Spectral gap of a quantum graph with 13 vertices and 21 wires

The wires are AB, AC, AD, BF, BI, CF, DG, EG, HL, IJ, JK, KL of length 1; AH, AK, BE, CE, DM, FG, FH, GI, JL of length 2. The Hamiltonian is −d²/dx², with ψ continuous and outgoing slopes that add up to zero at each vertex, so λ₁ = 0. Bound the gap λ₂. Then enclose the next levels.

Bounds are rounded outwards (lower ones down, upper ones up). Percentages and ratios come from the printed bounds.

Cutting DM disconnects the graph, so rearrangement compares it only with an interval of the same length 30 (Nicaise): λ₂ ≥ π²/900 ≥ 0.0109.

From above, take ψ linear on each wire, with A = 1, B = 1, C = 2, D = 6, E = 4, F = 1, G = 4, H = −5, I = −2, J = −7, K = −7, L = −8, M = 12.

wire | ℓ | ∫ψ′² | ∫ψ | ∫ψ²
AB | 1 | 0 | 1 | 1
AC | 1 | 1 | 3/2 | 7/3
AD | 1 | 25 | 7/2 | 43/3
AH | 2 | 18 | −4 | 14
AK | 2 | 32 | −6 | 86/3
BE | 2 | 9/2 | 5 | 14
BF | 1 | 0 | 1 | 1
BI | 1 | 9 | −1/2 | 1
CE | 2 | 2 | 6 | 56/3
CF | 1 | 1 | 3/2 | 7/3
DG | 1 | 4 | 5 | 76/3
DM | 2 | 18 | 18 | 168
EG | 1 | 0 | 4 | 16
FG | 2 | 9/2 | 5 | 14
FH | 2 | 18 | −4 | 14
GI | 2 | 18 | 2 | 8
HL | 1 | 9 | −13/2 | 43
IJ | 1 | 25 | −9/2 | 67/3
JK | 1 | 0 | −7 | 49
JL | 2 | 1/2 | −15 | 338/3
KL | 1 | 1 | −15/2 | 169/3
all | 30 | 381/2 | −3/2 | 626

With its mean removed, λ₂ ≤ (381/2)/(626 − (−3/2)²/30) = 7620/25037 ≤ 0.3044.

On all such functions, ∫ψ′² − 0.3∫ψ² has the diagonal (3.3, 3, 2.1, 2.1, 1.5, 2.4, 2.4, 1.5, 2.1, 2.1, 2.1, 2.1, 0.3) and the off-diagonals −1.05 for ℓ = 1 and −0.6 for ℓ = 2. Of its pivots 3.30, 2.67, 1.72, 1.64, 1.07, 0.556, −4.71, 1.91, 2.52, 1.66, 1.55, 0.358, 0.012, one is negative, so these functions' gap exceeds 0.3. The rest of a general ψ vanishes at the vertices, adds its energy without a cross term, and costs at least π²/4. By Cauchy–Schwarz, 1/λ₂ ≤ 1/0.3 + 4/π², so λ₂ ≥ 0.2674. Dividing the wires into equal elements, the same two arguments give:

length | nodes | lower | upper | width/upper | time
1 | 22 | 0.2813 | 0.2896 | 2.9% | 1 ms
1/2 | 52 | 0.2824 | 0.2846 | 0.77% | 3 ms
1/4 | 112 | 0.28274 | 0.28326 | 0.18% | 10 ms
1/8 | 232 | 0.28281 | 0.28294 | 0.046% | 30 ms

On a wire of length ℓ, a solution of energy k² is fixed by its end values, which allows an exact count. The number of levels below k² is Σ⌊kℓ/π⌋ plus the number of negative Gaussian pivots of the vertex matrix with diagonal Σ cot kℓ and off-diagonals −1/sin kℓ.

Here every kℓ is below π, so only the pivots count.

k | pivots, A to M | count
0.53182 | 6.21, 5.03, 3.25, 3.10, 1.98, 1.03, −9.30, 3.57, 4.72, 3.13, 2.91, 0.658, 9.9×10⁻⁶ | 1
0.53183 | 6.21, 5.03, 3.25, 3.10, 1.98, 1.03, −9.30, 3.57, 4.71, 3.13, 2.91, 0.658, −8.6×10⁻⁵ | 2

The count alone gives 0.282832 ≤ λ₂ ≤ 0.282844, and its lower bound is 26 times the first one.

The same count encloses the next levels, here beside Friedlander's lower bound (nπ/60)² and the levels ((n − 1)π/30)² of an interval, which are no bound in general.

n | Friedlander | interval | lower | upper
3 | 0.0246 | 0.0439 | 0.4086 | 0.4087
4 | 0.0438 | 0.0987 | 0.6187 | 0.6189
5 | 0.0685 | 0.175 | 0.9126 | 0.9127
6 | 0.0986 | 0.274 | 1.069 | 1.070
7 | 0.134 | 0.395 | 1.215 | 1.216
8 | 0.175 | 0.537 | 1.250 | 1.251
9 | 0.222 | 0.702 | 1.546 | 1.548
10 | 0.274 | 0.888 | 1.899 | 1.900
11 | 0.331 | 1.10 | 2.467 | 2.468
12 | 0.394 | 1.33 | 2.467 | 2.468